Four strictly correlated electrons in a power-law cloud with a dome-shaped core

In continuous three-dimensional space, four electrons have a density ρ that is the sum of a part ∝ (1 − r²/4)^(3/2) for r < 2, holding 3, and a part ∝ (1 + r²/16)⁻⁵, holding 1. Pairs at distance d repel with w = 1/d. V is the least mean repulsion of any plan, a joint distribution of the 4 positions with density ρ.

Bounds on V are rounded outwards (lower ones down, upper ones up), and percentages come from the printed numbers unless stated otherwise.

A first bound uses only ∫r²ρ = 3·1.5 + 1·9.6 = 14.1. As Σ_{i<j} d² = 4Σ|r_i|² − |Σr_i|², the mean d² of the 6 pairs is at most (2/3)·14.1 = 9.4, and since w is falling and convex in d², V is at least 6 times w at that d²: V ≥ 1.95.

Upper bounds. The mean number N(r) within r is 1, 2, … at r = 0.973, 1.31, 1.68. Cut ρ into 1600 thin shells of equal weight, deal them into 400 equally likely configurations, optimize each one's angles and rotate it at random. Placing electrons at N(r) = t, 1 + t, 2 + t, … for 0 < t < 1 gives V ≤ 2.6371, the zigzag t, 2 − t, 2 + t, 4 − t gives 2.5913, and annealing the deal gives 2.5856 (2 s).

Lower bounds. Suppose w ≥ g = u(r) + u(r′) + Σ_{l≤L} K_l(r, r′) P_l(cos θ) at all radii and mutual angles θ, where each kernel K_l is positive semidefinite. Summed over all pairs and self-pairs, its term is a sum of squared multipole moments, which average at least those of ρ (zero for l > 0). So V ≥ 3∫ρu + ½∬ρρK₀ − ½Σ∫ρK_l(r, r). A semidefinite program finds g in 18 radial splines, and interval arithmetic checks it everywhere, lowering it slightly where needed. Gaps to the best plan are relative to its repulsion:
L | unknowns | V ≥ | gap | time | g at r = r′ = 1.3
0 | 171 | 2.1942 | 15% | 5 s | 0.384
1 | 342 | 2.5819 | 0.14% | 6 s | 0.526 + 0.166 cos θ
2 | 513 | 2.5820 | 0.14% | 6 s | 0.526 + 0.168 cos θ
3 | 684 | no gain | 0.14% | 9 s | 0.527 + 0.170 cos θ
Terms of g under 0.0005 in size are left out.

So 2.5820 ≤ V ≤ 2.5856. What follows is uncertified. In the best plan, multipole fluctuations account for 9% of the unrounded gap (l = 0). The rest is any other l, w − g on the plan's pairs, and discretization.

The bound's derivative approximates the Kantorovich potential v = δV/δρ; a trap −v would balance the repulsion. The last three columns are averages over the best plan, for an electron at r and for the count within r:
r | N(r) | ρ | v − v(3.7) | r² × outward force | distance to nearest neighbour | count's variance
0.54 | 0.20 | 0.29 | 1.26 | 0.14 | 1.8 | 0.16
0.8 | 0.60 | 0.25 | 1.12 | 0.36 | 1.8 | 0.24
0.97 | 0.99 | 0.22 | 1.02 | 0.55 | 1.7 | 0.10
1.1 | 1.35 | 0.19 | 0.945 | 0.69 | 1.7 | 0.50
1.2 | 1.65 | 0.17 | 0.888 | 0.81 | 1.8 | 0.90
1.4 | 2.26 | 0.12 | 0.778 | 1.07 | 1.8 | 0.98
1.5 | 2.55 | 0.098 | 0.724 | 1.19 | 1.9 | 0.73
1.7 | 3.03 | 0.053 | 0.618 | 1.41 | 1.9 | 0.45
2.1 | 3.39 | 0.0060 | 0.444 | 1.78 | 2.2 | 0.24
3.7 | 3.80 | 0.00092 | 0 | 2.54 | 3.8 | 0.16

How closely the rounded series for g follow w at r = r′ = 1.3:
θ | w | L = 1 | L = 2 | L = 3
15° | 2.947 | 0.686 | 0.688 | 0.691
30° | 1.486 | 0.670 | 0.671 | 0.674
45° | 1.005 | 0.643 | 0.645 | 0.647
60° | 0.769 | 0.609 | 0.610 | 0.612
75° | 0.632 | 0.569 | 0.569 | 0.571
90° | 0.544 | 0.526 | 0.526 | 0.527
105° | 0.485 | 0.483 | 0.483 | 0.483
120° | 0.444 | 0.443 | 0.442 | 0.442
150° | 0.398 | 0.382 | 0.381 | 0.380
180° | 0.385 | 0.360 | 0.358 | 0.357

Each program's dual is a relaxed pair distribution. In any plan 4 + 2⟨Σ_{i<j} P_l(cos θ)⟩ is a mean square, but these distributions need to keep it nonnegative only for l ≤ L:
l | L = 1 | L = 2 | L = 3 | plan
1 | 0.3 | 0.3 | 0.3 | 0.2
2 | 0.7 | 0.7 | 0.6 | 0.2
3 | 8 | 8 | 8 | 8
4 | 4 | 4 | 4 | 4
5 | 2.0 | 1.9 | 1.8 | 1.4
6 | 6 | 6 | 6 | 6

Some of the plan's configurations, as radii and angles from the outermost, with their repulsion before rounding:
1.8 at 0°, 1.7 at 112°, 1.6 at 113°, 0.43 at 101°: repulsion 2.67
2.6 at 0°, 1.3 at 109°, 1.3 at 109°, 0.62 at 85°: repulsion 2.62
2.9 at 0°, 1.2 at 106°, 1.2 at 106°, 0.75 at 86°: repulsion 2.57
3.3 at 0°, 1.1 at 103°, 1.1 at 102°, 0.85 at 88°: repulsion 2.52
3.9 at 0°, 1.2 at 107°, 0.94 at 90°, 0.93 at 90°: repulsion 2.43